Casimir bounds for a Heisenberg magnet on a strip of three triangles

Site i has spin sᵢ and spin vector Sᵢ (ħ = 1). Enclose the lowest eigenvalue E₀ of
  (a) H = S₁·S₂ + S₁·S₃ + S₂·S₃ + S₂·S₄ + S₃·S₄ + S₃·S₅ + S₄·S₅, with all spins 1/2
  (b) H = 4S₁·S₂ + 5S₁·S₃ + 5S₂·S₃ + 4S₂·S₄ + 5S₃·S₄ + 5S₃·S₅ + 4S₄·S₅, with all spins 1/2

Bounds are rounded outwards (lower ones down, upper ones up). Percentages come from the rounded numbers as printed.

(a) Giving each term its own lowest eigenvalue, E₀ ≥ −21/4. Larger blocks can do better, and the addition of angular momenta solves some of them.

If the spins of two groups of sites add up to p ≥ q, the scalar product of their spin vectors is at least −q(p + 1). Allowing stars (a site with some of its neighbours), write H as the sum of the left sides in
  (1/2)S₁·(S₂ + S₃) ≥ −(1/2)·(1/2)·2 = −1/2
  (1/2)S₂·(S₁ + S₃ + S₄) ≥ −(1/2)·(1/2)·(5/2) = −5/8
  (1/2)S₃·(S₁ + S₂ + S₄ + S₅) ≥ −(1/2)·(1/2)·3 = −3/4
  (1/2)S₄·(S₂ + S₃ + S₅) ≥ −5/8
  (1/2)S₅·(S₃ + S₄) ≥ −1/2
The shared terms add up: 1/2 + 1/2 = 1 for S₁·S₂, S₁·S₃, S₂·S₃, S₂·S₄, S₃·S₄, S₃·S₅, S₄·S₅. So E₀ ≥ −3.

Over all pairs of a group with total spin S, Σ Sᵢ·Sⱼ = [S(S+1) − Σ sᵢ(sᵢ+1)]/2. Allowing fully connected groups, write H as the sum of the left sides in
  (1/3)S₂·(S₁ + S₄) ≥ −(1/3)·(1/2)·2 = −1/3
  (1/3)S₃·(S₁ + S₅) ≥ −1/3
  (1/3)S₄·(S₂ + S₅) ≥ −1/3
  (2/3)[S₁·S₂ + S₁·S₃ + S₂·S₃] ≥ (2/3)(3/4 − 3·(3/4))/2 = −1/2
  (1/3)[S₂·S₃ + S₂·S₄ + S₃·S₄] ≥ (1/3)(3/4 − 3·(3/4))/2 = −1/4
  (2/3)[S₃·S₄ + S₃·S₅ + S₄·S₅] ≥ −1/2
Here 1/3 + 2/3 = 1 for S₁·S₂, S₁·S₃, S₃·S₅, S₄·S₅, S₃·S₄; 1/3 + 1/3 + 1/3 = 1 for S₂·S₄; 2/3 + 1/3 = 1 for S₂·S₃. So E₀ ≥ −9/4 = −2.25. Allowing bipartite blocks (two groups with every bond between them) gains nothing.

For an upper bound, take 3a + 2b − 3c − 2d, where a = (1,2)(3,4), b = (1,3)(2,4), c = (2,3)(4,5), d = (2,4)(3,5) are products of singlets (↑↓ − ↓↑)/√2, with the free spin up. Between two of them, Sᵢ·Sⱼ is −3/4 or 3/4 times the overlap if their bonds link i to j in an odd or even number of steps, and otherwise 0. So
  ⟨a|H|a⟩ = (3/4)(−1 − 1) = −3/2
  ⟨a|b⟩ = 1/2, ⟨a|H|b⟩ = (3/8)(−1 − 1 + 1 − 1 − 1) = −9/8
  ⟨a|c⟩ = 1/4, ⟨a|H|c⟩ = (3/16)(−1 + 1 − 1 + 1 − 1 + 1 − 1) = −3/16
  ⟨a|d⟩ = −1/4, ⟨a|H|d⟩ = (−3/16)(−1 − 1 + 1 − 1 − 1 − 1 + 1) = 9/16
  ⟨b|H|b⟩ = (3/4)(−1 − 1) = −3/2
  ⟨b|c⟩ = −1/4, ⟨b|H|c⟩ = (−3/16)(1 − 1 − 1 − 1 + 1 − 1 − 1) = 9/16
  ⟨b|d⟩ = −1/2, ⟨b|H|d⟩ = (−3/8)(−1 − 1 − 1) = 9/8
  ⟨c|H|c⟩ = (3/4)(−1 − 1) = −3/2
  ⟨c|d⟩ = 1/2, ⟨c|H|d⟩ = (3/8)(−1 − 1 + 1 − 1 − 1) = −9/8
  ⟨d|H|d⟩ = (3/4)(−1 − 1) = −3/2
and ⟨H⟩ = [9·(−3/2) + 12·(−9/8) − 18·(−3/16) − 12·(9/16) + 4·(−3/2) − 12·(9/16) − 8·(9/8) + 9·(−3/2) + 12·(−9/8) + 4·(−3/2)]/[9 + 12·(1/2) − 18·(1/4) − 12·(−1/4) + 4 − 12·(−1/4) − 8·(−1/2) + 9 + 12·(1/2) + 4] = −227/116 ≤ −1.9568.

Hence −2.25 ≤ E₀ ≤ −1.9568, a gap of 15% of the trial energy's depth below the spectrum's mean (at 0). Numerically (uncertified) E₀ ≈ −1.9571, so the lower bound has over 99% of the slack.

(b) Term by term, E₀ ≥ −24.

Allowing stars, write H as the sum of the left sides in
  2S₁·(S₂ + S₃) ≥ −2·(1/2)·2 = −2
  2S₂·(S₁ + S₃ + S₄) ≥ −2·(1/2)·(5/2) = −5/2
  3S₃·(S₁ + S₂ + S₄ + S₅) ≥ −3·(1/2)·3 = −9/2
  2S₄·(S₂ + S₃ + S₅) ≥ −5/2
  2S₅·(S₃ + S₄) ≥ −2
Here 2 + 2 = 4 for S₁·S₂, S₂·S₄, S₄·S₅; 2 + 3 = 5 for S₁·S₃, S₂·S₃; 3 + 2 = 5 for S₃·S₄, S₃·S₅. So E₀ ≥ −27/2 = −13.5.

Allowing fully connected groups, write H as the sum of the left sides in
  S₂·(S₁ + S₄) ≥ −(1/2)·2 = −1
  2S₃·(S₁ + S₅) ≥ −2
  S₄·(S₂ + S₅) ≥ −1
  3[S₁·S₂ + S₁·S₃ + S₂·S₃] ≥ 3(3/4 − 3·(3/4))/2 = −9/4
  2[S₂·S₃ + S₂·S₄ + S₃·S₄] ≥ 2(3/4 − 3·(3/4))/2 = −3/2
  3[S₃·S₄ + S₃·S₅ + S₄·S₅] ≥ −9/4
Here 1 + 3 = 4 for S₁·S₂, S₄·S₅; 1 + 1 + 2 = 4 for S₂·S₄; 2 + 3 = 5 for S₁·S₃, S₃·S₅, S₃·S₄; 3 + 2 = 5 for S₂·S₃. So E₀ ≥ −10. Allowing bipartite blocks gains nothing.

For an upper bound, take 5a − 3b − 2c, where a = (1,3)(2,4), b = (1,5)(2,3), c = (2,4)(3,5). So
  ⟨a|H|a⟩ = (3/4)(−5 − 4) = −27/4
  ⟨a|b⟩ = 1/4, ⟨a|H|b⟩ = (3/16)(4 − 5 − 5 − 4 + 5 + 5 + 4) = 3/4
  ⟨a|c⟩ = −1/2, ⟨a|H|c⟩ = (−3/8)(−5 − 4 − 5) = 21/4
  ⟨b|H|b⟩ = (3/4)(−5) = −15/4
  ⟨b|c⟩ = 1/4, ⟨b|H|c⟩ = (3/16)(−4 + 5 − 5 − 4 + 5 − 5 − 4) = −9/4
  ⟨c|H|c⟩ = (3/4)(−4 − 5) = −27/4
and ⟨H⟩ = [25·(−27/4) − 30·(3/4) − 20·(21/4) + 9·(−15/4) + 12·(−9/4) + 4·(−27/4)]/[25 − 30·(1/4) − 20·(−1/2) + 9 + 12·(1/4) + 4] = −256/29 ≤ −8.8275.

Hence −10 ≤ E₀ ≤ −8.8275, a gap of 13% of the trial energy's depth below the spectrum's mean (at 0). Numerically E₀ ≈ −8.8284, so the lower bound has over 99% of the slack.